A screened interlayer exciton

For layers 1 apart with screening length r₀ = 3, the attraction is modelled as v = ∫₀^∞ e^(−t) dt/√(r² + 1 + 9t²). In excitonic units the relative motion in the continuum plane has H = −½∇² + V, with V = −v. Enclose E, the second level with angular momentum m = 0.

Bounds are rounded outwards (lower ones down, upper ones up), and coefficients so as to lower each tangent and raise the parabola. Gaps and percentages come from the printed numbers.

Near 0, v ≈ 0.4943, and far out v ≈ 1/r − 9.5/r³. Since V ≥ −1/r, the Coulomb level with one node, n = 3/2, gives E ≥ −1²/(2·1.5²) = −2/9. V is convex in 1/r, so it lies above its tangent at r = 3.9, −0.0566 − 0.5683/r. Hence E ≥ −0.0566 − 0.5683²/(2·1.5²) ≥ −0.1284. V is concave in r², so it lies below the parabola −0.1356 + 0.0004204r² that touches at r = 10. Its frequency is ω = √0.0008408, so E ≤ −0.1356 + 3ω ≤ −0.0486.

Some values, each from the unrounded v:
r | r·v | V | tangent | parabola
0.2 | 0.0978 | −0.489 | −2.90 | −0.136
0.8 | 0.346 | −0.432 | −0.767 | −0.135
2 | 0.616 | −0.308 | −0.341 | −0.134
4 | 0.794 | −0.199 | −0.199 | −0.129
6 | 0.871 | −0.145 | −0.151 | −0.120
8 | 0.912 | −0.114 | −0.128 | −0.109
10 | 0.936 | −0.0936 | −0.113 | −0.0936
20 | 0.979 | −0.0490 | −0.0850 | 0.0326
40 | 0.994 | −0.0249 | −0.0708 | 0.537

Temple's E ≥ ⟨H⟩ − variance/(ρ − ⟨H⟩) needs a floor ρ under all but two levels of m = 0. The tangent at r = 7.8, with n = 5/2, gives −0.0162 − 0.783²/(2·2.5²) ≥ −0.0653. Counting nodes in a staircase below V gives ρ = −0.044.

Lehmann's and Ritz's bounds from (1 + αr)exp(−αr), with a geometric sequence of α chosen afresh in each row. The moments (uncertified) are Ritz's, and the variance is that of the mixture with the highest Temple bound. Gaps are relative to the binding at the best upper bound.
functions | first α | ratio | ⟨r⟩ | ⟨v⟩ | variance | lower | upper | gap/binding | seconds, given the α
2 | 0.33 | 1.2 | 9.23 | 0.121 | 8.1e-5 | −0.0859 | −0.0837 | 0.026 | 0.1
3 | 0.39 | 1.3 | 8.12 | 0.135 | 1.1e-5 | −0.08487 | −0.08460 | 0.0032 | 0.04
4 | 0.4 | 1.2 | 8.25 | 0.134 | 1.2e-5 | −0.08484 | −0.08464 | 0.0024 | 0.05
6 | 0.3 | 1.3 | 8.29 | 0.133 | 1.1e-7 | −0.0846639 | −0.0846611 | 3.3e-5 | 0.06
9 | 0.3 | 1.3 | 8.29 | 0.133 | 4.9e-8 | −0.08466142 | −0.08466129 | 1.5e-6 | 0.07
13 | 0.3 | 1.2 | 8.29 | 0.133 | 2.7e-11 | −0.08466134704 | −0.08466134657 | 5.6e-9 | 0.1

So −0.08466134704 ≤ E ≤ −0.08466134657. Half of the variance comes from r < 3.3 with two functions, and from r < 16 with 13. Relative to the binding energy, the earlier lower bounds fall short of the best upper one by 162% (Coulomb) and 52% (tangent).

Some low levels:
m, level | tangent | parabola | lower | upper
0, 1 | −0.3007 | −0.1913 | −0.234091 | −0.234090
1, 1 | −0.1284 | −0.0897 | −0.115265 | −0.115264
0, 2 | −0.1284 | −0.0486 | −0.084662 | −0.084661
2, 1 | −0.0653 | −0.0486 | −0.062035 | −0.062034
1, 2 | −0.0653 | −0.0294 | −0.053882 | −0.053880
0, 3 | −0.0653 | −0.01947 | −0.043162 | −0.043157
So 2p lies at least 0.0306 below 2s, with which 1/r makes it degenerate. The first two s levels' upper bounds give binding energies in the ratio 2.8, against 9 for 1/r.